Where are the electrons of At⁵⁵⁺?

At⁵⁵⁺ (zinc-like astatine) has 30 electrons and a fixed nucleus, with H = Σᵢ(−½∇ᵢ² − 85/rᵢ) + W (continuum, nonrelativistic, atomic units), where W sums 1/rᵢⱼ over 435 pairs. Let n count the electrons within R of the nucleus. Bound ⟨n⟩ in an exact ground state, of energy E, for R = 0.024, 0.084, 0.13 and 0.37 bohr.

Bounds are rounded outwards (lower ones down, upper ones up). The gap and percentages come from the printed numbers.

The Hartree–Fock determinant [Ar] 3d¹⁰ 4s² ¹S gives E ≤ −18898. So for any number t, a lower bound L on H + tn gives, in the ground state, t⟨n⟩ ≥ L − E ≥ L + 18898. Smearing the 30 electrons to Gaussians of width s lowers their repulsion, and their difference from a screening charge (charges q shaped like exp(−r²/a²)) has a positive Coulomb energy. Dropping that square gives Onsager's inequality W ≥ Σᵢu(rᵢ) − D, with u(r) = maxₛ[Σq erf(r/√(a² + s²))/r − 1/(√(2π)s)] and D = ΣΣqq′/√(π(a² + a′²)). That leaves independent electrons, whose lowest levels we add up. At t = 0, (q, a) = (1.6, 0.017), (5.9, 0.048), (17.3, 0.13), (5.1, 0.25) gives D ≤ 3111.32 (the unrounded sum of self-energies near 60.1, 289, 918, 41.5 and cross terms near 209, 238, 36.7, 831, 133, 353). At a few radii, with one term for each Gaussian and the smeared electron's self-energy last, adding the terms as rounded:

r | best s | u(r) | screened charge 85 − ru
0.01 | 0.012 | 81 + 133 + 149 + 23 − 33 = 353 | 81.5
0.02 | 0.015 | 63 + 126 + 148 + 23 − 27 = 333 | 78.3
0.05 | 0.024 | 31.5 + 95.9 + 140.9 + 22.6 − 16.6 = 274.3 | 71.3
0.1 | 0.039 | 16.0 + 57.7 + 121.5 + 21.6 − 10.2 = 206.6 | 64.3
0.2 | 0.069 | 8.0 + 29.5 + 81.8 + 18.5 − 5.8 = 132.0 | 58.6
0.5 | 0.21 | 3.20 + 11.79 + 34.45 + 9.89 − 1.90 = 57.43 | 56.3
1 | 0.46 | 1.60 + 5.89 + 17.25 + 5.06 − 0.87 = 28.93 | 56.1

Lower bounds on the filled levels of −½∇² − 85/r + u are 1s² −3275.76, 2s² −657.79, 2p⁶ −640.86, 3s² −241.67, 3p⁶ −233.65, 3d¹⁰ −218.70, 4s² −123.07, so E ≥ −16030.64 − 3111.32 ≥ −19142. That gap, 244 or 1.3% of the upper bound's size, gets divided by t, so t can't be small, while a large t distorts the atom.

The term tn is a barrier of radius R for t > 0, which bounds the count from below, and a well for t < 0, which bounds it from above. The screening is refitted each time. The table has the best t tried from a round series, and, if that gives information, a smaller and a larger one.

R | t | L | count
0.024 | 700 | −17787 | ≥ 1.5
0.024 | 1500 | −16397 | ≥ 1.6
0.024 | 3000 | −14356 | ≥ 1.5
0.024 | −500 | −20196 | ≤ 2.6
0.024 | −1000 | −21331 | ≤ 2.5
0.024 | −2000 | −23917 | ≤ 2.6
0.084 | 150 | −17699 | ≥ 7.9
0.084 | 300 | −16398 | ≥ 8.3
0.084 | 700 | −13889 | ≥ 7.1
0.084 | −100 | −20190 | ≤ 13.0
0.084 | −200 | −21317 | ≤ 12.1
0.084 | −500 | −25304 | ≤ 12.9
0.13 | 70 | −18096 | ≥ 11.4
0.13 | 150 | −17028 | ≥ 12.4
0.13 | 300 | −15265 | ≥ 12.1
0.13 | −70 | −20313 | ≤ 20.3
0.13 | −150 | −21797 | ≤ 19.4
0.13 | −300 | −24928 | ≤ 20.1
0.37 | 70 | −17139 | ≥ 25.1
0.37 | 150 | −14943 | ≥ 26.3
0.37 | 300 | −12846 | ≥ 20.1
0.37 | −1000 | −49060 | ≤ 30.2 (no information)

For the barrier of height 300 and radius 0.084, (q, a) = (1.7, 0.018), (4.3, 0.049), (17.5, 0.14), (6.3, 0.25) gives D ≤ 2721.28 and, per electron, the lower bounds 1s² −3012.50, 2s² −505.91, 2p⁶ −452.07, 3s² −214.32, 3p⁶ −205.47, 3d¹⁰ −203.73, 4s² −114.22, so H + tn ≥ −13676.44 − 2721.28 ≥ −16398. Hence ⟨n⟩ ≥ (−16398 + 18898)/300 ≥ 8.3.

For the well of depth 200 and radius 0.084, (q, a) = (1.7, 0.017), (7.3, 0.05), (16.3, 0.12), (4.7, 0.25) gives D ≤ 3467.08 and, per electron, the lower bounds 1s² −3445.84, 2p⁶ −787.20, 2s² −783.19, 3s² −253.30, 3p⁶ −244.42, 3d¹⁰ −244.17, 4s² −126.67, so H + tn ≥ −17849.42 − 3467.08 ≥ −21317. Hence ⟨n⟩ ≤ (−21317 + 18898)/(−200) ≤ 12.1.

Taking the best rows, and that the count lies between 0 and 30:

R | subshells with ⟨r⟩ < R | determinant's count | certified count | enclosed charge 85 − ⟨n⟩
0.024 | 1s | 2.0 | 1.6 to 2.5 | 82.5 to 83.4
0.084 | 1s 2s 2p | 10.0 | 8.3 to 12.1 | 72.9 to 76.7
0.13 | 1s 2s 2p | 15.6 | 12.4 to 19.4 | 65.6 to 72.6
0.37 | 1s 2s 2p 3s 3p 3d 4s | 29.0 | 26.3 to 30.0 | 55.0 to 58.7

The intervals span 45%, 38%, 45% and 13% of the determinant's counts. On average at most 3.7 electrons lie beyond 0.37 bohr.